Second-order bounds on the π population of C8 in 2-cyanonaphthalene

2-Cyanonaphthalene, C₁₁H₇N, has the SMILES N#Cc1ccc2ccccc2c1, whose order numbers its heavy atoms. It is held planar, with these (y, z) in Å: N1 (−0.68, 4.76), C2 (−0.39, 3.64), C3 (−0.02, 2.25), C4 (1.36, 1.89), C5 (1.72, 0.56), C6 (0.74, −0.47), C7 (1.08, −1.85), C8 (0.10, −2.81), C9 (−1.27, −2.45), C10 (−1.64, −1.13), C11 (−0.65, −0.10), C12 (−1.00, 1.27). Hydrogens lie on the outer bisectors, with C–H = 1.09 Å. Ĥ is the Coulomb Hamiltonian of 8 of its 12 valence π electrons (72 electrons in all are frozen) in 8 orbitals: π₃² π₄² π₅² π₆² of Hartree–Fock (RHF) in 6-31G, and the lowest 4 of the 6 virtual π combinations closest to the STO-3G space. Its rounded integrals define a finite-basis problem, not the continuum one. Energies are in Eh, with totals counted from E(RHF) = −474.908 Eh. The Fock levels are π₃ −0.449 (19% on N1), π₄ −0.405, π₅ −0.338, π₆ −0.308 (18% each on C10 and C7), π₇ 0.131 (22% on C12), π₈ 0.171 (26% on C4), π₉ 0.261 and π₁₀ 0.304 (20% on C5). Percentages are uncertified weights of orbitals on atoms and, below, of vectors in excitations i → a of the RHF determinant (only the largest are listed).

ψ is the lowest of 1764 ¹A′ states (in Cs), and A is the π population of C8, the number of electrons in its atomic orbital. Operators are projected on these states. Atomic orbitals are the valence STO-3G functions, projected on all valence π orbitals, inactive ones included, and Löwdin-orthogonalized. Enclose ⟨A⟩ in ψ with a width quadratic in the error of the trial states φ: Ritz vectors in the Hartree–Fock determinant's Krylov spaces. A sharp floor under the second level may be used. Bounds are rounded outwards. Widths are taken from the printed bounds; other table entries, intermediate steps and diagnostics use unrounded values.

As exceptions, shares of the width and ratios quoted in the text come from the printed numbers. The bound s on the sine of φ's angle to ψ is rounded up.

The one-electron matrix of A has the rounded eigenvalues 0 (×7), 0.732, and the frozen electrons add 0.221. Filling the unrounded ones from either end with 4 pairs gives A₋ = 0.22 ≤ A ≤ A₊ = 1.69. The second ¹A′ level (37% π₅ → π₇), rounded down, is β = 0.190. A verified Cholesky factorization of Ĥ − β plus a rank-one term proves that only ψ lies below it (this step needs the whole matrix, and is not timed below). Let E and a be the means in φ, r = (Ĥ − E)φ, σ = ‖r‖ and f = (A − a)φ. By Temple and Eckart, the sine of φ's angle to ψ is at most s = σ/√(σ² + (β − E)²).

For x ⊥ φ, subtracting [Ĥ, |x⟩⟨φ| − |φ⟩⟨x|] from A leaves ⟨A⟩ unchanged since ψ is an eigenstate (the hypervirial theorem). In φ, the mean becomes a′ = a − 2⟨r, x⟩ and the spread ρ = ‖f − Kx‖, where K is Ĥ − E projected off φ. Splitting ψ along and across φ then puts ⟨A⟩ between a′ ∓ 2sρ + s²(A∓ − a′ ∓ 2σ‖x‖), and solving Kx ≈ f removes the term linear in s.

Krylov 6 has E = −0.0642 and σ = 0.006389, so s = 0.006389/√(0.006389² + 0.2542²) ≈ 0.0252. It has a = 0.98203, ‖f‖ = 0.4617 and ⟨r, f⟩ = −0.000200. On f, K has mean 0.45313 and root mean square 0.46637, so the best multiple is x = (0.45313/0.46637²) f = 2.08 f, with ρ = 0.4617×√(1 − (0.45313/0.46637)²) ≈ 0.109. With x minimizing ρ among m vectors f, Kf, …:
m | ms | ρ | ‖x‖ | a′ | 2sρ | lower | upper
0 | – | 0.462 | 0 | 0.98203 | 0.0232 | 0.958 | 1.006
1 | 7 | 0.109 | 0.962 | 0.98286 | 0.00549 | 0.976 | 0.989
2 | 19 | 0.0494 | 1.06 | 0.98310 | 0.00248 | 0.9801 | 0.9861
4 | 32 | 0.0166 | 1.09 | 0.98326 | 0.000832 | 0.9819 | 0.9846
8 | 47 | 0.00126 | 1.10 | 0.98334 | 6.35×10⁻⁵ | 0.9827 | 0.9839
16 | 69 | 6.50×10⁻⁶ | 1.10 | 0.98334 | 3.26×10⁻⁷ | 0.98284 | 0.98380

At m = 8 the bounds are 0.98334 − 6.35×10⁻⁵ − 0.000631×(0.763 + 0.014) and 0.98334 + 6.35×10⁻⁵ + 0.000631×(0.707 + 0.014). The two terms in ρ are then 11% of the width, against 97% at m = 0. The last x is 15% π₆ → π₇, 15% π₅ → π₇ and 8.8% π₃ → π₇, and its largest contributions to a′ − a are 0.00093 (π₅ → π₇), 0.00049 (π₆ → π₇) and 0.00041 (π₅ → π₉).

Diagonalization gives 0.983335, from which these errors are counted. Each row uses the first m within 15% of its best width (before clipping to A's range), and the last column divides its width by 0.00411, the distance from RHF's 0.97923 to the uncertified true 0.98334 (A₋ or A₊ marks a bound no better than that):
φ | dimension | σ | s | error of a | of the last a′ | width at m = 0 | m used | lower | upper | relative width
RHF | 1 | 0.215 | 0.750 | −0.0041 | 0.0023 | 1.5 | 2 | A₋ | A₊ | 360
Krylov 2 | 2 | 0.0895 | 0.343 | −0.0044 | 0.00040 | 0.83 | 8 | 0.86 | 1.10 | 58
Krylov 4 | 4 | 0.0233 | 0.0915 | −0.0026 | 3.8×10⁻⁵ | 0.20 | 8 | 0.976 | 0.991 | 3.6
Krylov 6 | 6 | 0.00639 | 0.0252 | −0.0013 | 1.3×10⁻⁶ | 0.048 | 8 | 0.9827 | 0.9839 | 0.29
Krylov 8 | 8 | 0.00187 | 0.00736 | −0.00053 | −9.8×10⁻⁸ | 0.015 | 16 | 0.983293 | 0.983374 | 0.020

From Krylov 2 to Krylov 8, s falls 47-fold, the plain width 55-fold and the corrected one 3000-fold. The RHF value, 0.9792271, is first excluded by Krylov 6, and Krylov 8 proves that correlation in this space raises ⟨A⟩ by 0.004065 to 0.004147. Of the uncertified shift, 0.00411, changes of occupation (chiefly π₄ −0.042, π₅ −0.053, π₆ −0.073, π₇ +0.069 and π₈ +0.059) supply −0.00085. The other 0.00496 is off-diagonal, A_pq times the density matrix, with its largest terms from π₅–π₇ (2×0.124×0.0170 ≈ 0.0042), π₅–π₉ (2×0.124×0.00643 ≈ 0.0016) and π₇–π₁₀ (2×0.0997×0.00672 ≈ 0.0013).